Rydberg blockade on a king's graph with vacancies (10 atoms), at detuning Δ = 6

10 atoms sit on a square grid of spacing 1 (dots are empty):
  1  2  .  .
  .  3  4  .
  5  6  7  8
  .  9 10  .
A radius of 1.6 blockades 21 pairs: 1–2, 1–3, 2–3, 2–4, 3–4, 3–5, 3–6, 3–7, 4–6, 4–7, 4–8, 5–6, 5–9, 6–7, 6–9, 6–10, 7–8, 7–9, 7–10, 8–10, 9–10. No such pair may be doubly excited. In units of half the Rabi frequency, H = −Σ σˣᵢ − Δk on the allowed configurations, where k counts excited atoms and Δ = 6. Bound the lowest energy E₀.

Bounds, including those on Hψ/ψ, ⟨k⟩ and the cliques' levels, are rounded outwards (lower ones down, upper ones up) unless marked ≈. Widths come from the printed bounds.

Keeping the blockade only inside the cliques {1,2,3}, {4,8}, {5}, {6,7,9,10} enlarges the space, which can only lower the energy. Each clique is then a superatom whose drive grows as √size, with lowest level −(6 + √(36 + 4×4))/2 > −6.606, −(6 + √(36 + 4×3))/2 > −6.465, −(6 + √(36 + 4×2))/2 > −6.317 and −(6 + √(36 + 4×1))/2 > −6.163, so E₀ ≥ −6.606 − 6.465 − 6.317 − 6.163 = −25.551.

Off-diagonal elements are ≤ 0, so E₀ ≥ min Hψ/ψ for any ψ > 0 (Barta). The N(k) configurations with k excitations leave at most F(k) atoms free to be excited. Take ψ = 2.5ᵏ. Then Hψ/ψ (last column) is lowest for an excited set that leaves the most free:
k | N | such a set | its free atoms | F | −k/2.5 − 6k − 2.5F ≥
0 | 1 | {} | {1…10} | 10 | −25
1 | 10 | {1} | {4…10} | 7 | −23.9
2 | 24 | {1,5} | {4,7,8,10} | 4 | −22.8
3 | 15 | {1,4,5} | {10} | 1 | −21.7
4 | 1 | {1,4,5,10} | {} | 0 | −25.6
So this ψ gives E₀ ≥ −25.60. From above, ψ = 22ᵏ weights the rows by N×484ᵏ, mostly k = 3 (3.01%) and k = 4 (96.98%). The unrounded weights give ⟨k⟩ ≥ 3.969, so E₀ ≤ −(6 + 2/22)⟨k⟩ ≤ −24.17.

Now let ψ be any function of k. Barta gives E₀ ≥ −24.71 if every ratio r(k) = ψ(k+1)/ψ(k) has F(k)r(k) ≤ 24.71 − 6k − k/r(k−1). Rounding each down:
  r(0) = 24.71/10 → 2.471
  r(1) = (24.71 − 6 − 1/2.471)/7 → 2.615
  r(2) = (24.71 − 12 − 2/2.615)/4 → 2.986
  r(3) = (24.71 − 18 − 3/2.986)/1 → 5.705
and finally 24.71 − 24 − 4/5.705 ≈ 0.0089 ≥ 0. This is a tridiagonal eigenproblem with squared off-diagonals (k+1)F(k) = 10, 14, 12, 4. Rayleigh's upper bound replaces F(k) by its mean (k+1)N(k+1)/N(k), giving 10, 2²×24/10 ≈ 9.60, 3²×15/24 ≈ 5.63, 4²×1/15 ≈ 1.07.

Or each excited atom brings its own factor:
atoms | neighbours | factor | true occupation ≈
1 | 1: {2,3} | 5.57 | 0.97
2 | 2: {1,3,4} | 0.44 | <0.0001
5 | 5: {3,6,9} | 5.58 | 0.97
8 | 8: {4,7,10} | 0.55 | <0.0001
9 | 9: {5,6,7,10} | 0.41 | <0.0001
10 | 10: {6,7,8,9} | 5.57 | 0.97
4 | 4: {2,3,6,7,8} | 5.57 | 0.97
3 | 3: {1,2,4,5,6,7} | 0.41 | <0.0001
6 | 6: {3,4,5,7,9,10} | 0.38 | <0.0001
7 | 7: {3,4,6,8,9,10} | 0.23 | <0.0001
Of the 51 configurations, none is worse than the first of these three:
  {2,5,7} excited, none free: −18 − 1/0.44 − 1/5.58 − 1/0.23 ≥ −24.800
  {2,6,8} excited, none free: −18 − 1/0.44 − 1/0.38 − 1/0.55 ≥ −24.723
  {1,4,5,10} excited, none free: −24 − 3/5.57 − 1/5.58 ≥ −24.718
So E₀ ≥ −24.800, against −25.60 with one factor.

Barta's and Rayleigh's bounds, each optimized separately, with parameters counted after symmetry and widths relative to the 0.649539 that driving provably gains below −24:
  ψ(k), from the two tridiagonal eigenvalues (4 parameters): [−24.7022, −24.1870], 79%
  a factor per excited atom (10 parameters): [−24.7177, −24.6495], 10%
  × a function of k (13 parameters): [−24.6514, −24.6495], 0.29%
  × a factor per free atom (22 parameters): [−24.649584, −24.649539], 0.0069%
  × pair factors at distance 2 in the blockade graph (35 parameters): [−24.649566, −24.649539], 0.0042%
  eigenvector (all 51 configurations): [−24.649540, −24.649539]

With 35 parameters, the ψ found by minimizing ⟨H⟩ has min Hψ/ψ ≈ −25.35, while Barta's best ψ has ⟨H⟩ ≈ −24.649537.

Eigenvectors also give E₀ ≥ −23.6764 at Δ = 5.75 and −25.6248 at 6.25. By concavity in Δ, the ground state's ⟨k⟩ lies between 4(24.649539 − 23.6764) = 3.892556 and 4(25.6248 − 24.649539) = 3.901044. So a measurement finds the one maximum independent set with probability ≥ ⟨k⟩ − 3 ≥ 0.892556 (numerically 0.90).